Certified bond orders and charges of a bow tie in the Hubbard model

The five sites have one orbital each, and the six bonds are 1–2–3, 4–5, 1–3, 1–4 and 1–5. The Hamiltonian is H = −t Σ hᵢⱼ + U Σ nᵢ↑nᵢ↓, where hᵢⱼ = Σσ (c†ᵢσ cⱼσ + h.c.) hops along a bond. Here t = 1 and U = 2, so energies are in units of t.

Consider the lowest state of this finite lattice model with four electrons and total spin S = Sᶻ = 0, or the equal mixture if there are several. We bound its expectation values of nine local operators X, such as h₂₃, n₂, n₂↑n₂↓ and S₂·S₃. A bond's order is ⟨hᵢⱼ⟩/2.

Bounds are rounded outwards (lower ones down, upper ones up). Ratios and percentages come from the printed numbers.

The one-electron levels are −2.562, −1, 1 (twice) and 1.562, so four free electrons close a shell below a gap of 2.000. A numerical eigenvector of spin 0 over 100 determinants shows that the lowest singlet has ⟨H⟩ ≤ −5.8141, against −5.5222 for the best determinant found, a correlation energy of 0.2919. So that singlet's ⟨X⟩ lies between the least and greatest values over all moments that obey its ceiling on ⟨H⟩, make ⟨A†B⟩ a positive semidefinite matrix, and have ⟨A†Z⟩ = 0 for Z = Σnᵢ − 4 and the total Sᶻ and S⁺. They are also invariant under spin rotations and the eight permutations of the sites that preserve H. A and B run over 1, cᵢσ, nᵢ, nᵢ↑nᵢ↓, cᵢ↑cᵢ↓ and the spins Sᵢ and the families below, together with adjoints, spin-rotated images and i ↔ j.

level | added | moments | ⟨H⟩ ≥ | room under the ceiling | room/correlation energy | seconds for all X
1 | nᵢ↓cᵢ↑ on the 5 sites | 30 | −5.8603 | 0.0462 | 16% | 0.5
2 | Sᶻᵢcⱼ↑ + S⁻ᵢcⱼ↓ on the 6 bonds | 51 | −5.8249 | 0.0108 | 3.7% | 0.9
3 | Sᶻᵢcₖ↑ + S⁻ᵢcₖ↓ on the 4 pairs i, k two bonds apart; c†c and cc on all 10 pairs (the D, Q and G conditions); c†ⱼ↓cᵢ↑cᵢ↓ on the 6 bonds | 104 | −5.8148 | 0.0007 | 0.24% | 1.5
4 | stationarity conditions, ⟨[H, A†B]⟩ = 0, true of any eigenstate, for A and B of the form cᵢ↑ or nᵢ↓cᵢ↑ | 105 | −5.8147 | 0.0006 | 0.21% | 2.0

Each end of each interval on ⟨X⟩ has its own verified certificate.

X | free electrons | level 1 | level 2 | level 3 | level 4 | symmetry-averaged trial state
h₁₂ | 0.970 | [0.902, 0.986] | [0.928, 0.967] | [0.9435, 0.9526] | [0.9476, 0.9486] | 0.9482
h₂₃ | 1.621 | [1.38, 1.61] | [1.476, 1.573] | [1.5199, 1.5424] | [1.5303, 1.5323] | 1.5317
h₂₃ − h₁₂ | 0.651 | [0.42, 0.69] | [0.520, 0.634] | [0.5698, 0.5964] | [0.5820, 0.5844] | 0.5835
n₁ | 0.757 | [0.62, 0.90] | [0.689, 0.813] | [0.7333, 0.7627] | [0.7471, 0.7489] | 0.7478
n₂ | 0.811 | [0.776, 0.843] | [0.796, 0.828] | [0.8093, 0.8167] | [0.8127, 0.8133] | 0.8131
n₁↑n₁↓ | 0.143 | [0.061, 0.168] | [0.084, 0.136] | [0.1031, 0.1154] | [0.1088, 0.1097] | 0.1094
n₂↑n₂↓ | 0.164 | [0.070, 0.122] | [0.089, 0.114] | [0.0998, 0.1058] | [0.1025, 0.1031] | 0.1029
S₁·S₂ | −0.088 | [−0.121, −0.084] | [−0.108, −0.092] | [−0.1011, −0.0975] | [−0.0996, −0.0990] | −0.0992
S₂·S₃ | −0.246 | [−0.46, 0.51] | [−0.358, −0.311] | [−0.3388, −0.3278] | [−0.3339, −0.3325] | −0.3334

Level 1 proves that ⟨h₂₃⟩ > ⟨h₁₂⟩ and that the interaction lowers ⟨n₂↑n₂↓⟩. Level 2 proves that the interaction lowers ⟨S₂·S₃⟩. Subtracting level 4's intervals of h₂₃ and h₁₂ would give [0.5817, 0.5847], 1.25 times as wide as bounding the difference itself.

A worse trial state raises the ceiling. At level 3 the interval for h₁₂ then grows like this:

ceiling raised by | room | interval | width/√room
0 | 0.0007 | [0.9435, 0.9526] | 0.34
0.0006 | 0.0013 | [0.9416, 0.9544] | 0.36
0.002 | 0.0027 | [0.9383, 0.9572] | 0.36
0.009 | 0.0097 | [0.9286, 0.9647] | 0.37

From the first row to the third, the width goes as the room to the power 0.54, near the ½ expected if the least energy at fixed ⟨X⟩ is quadratic in ⟨X⟩.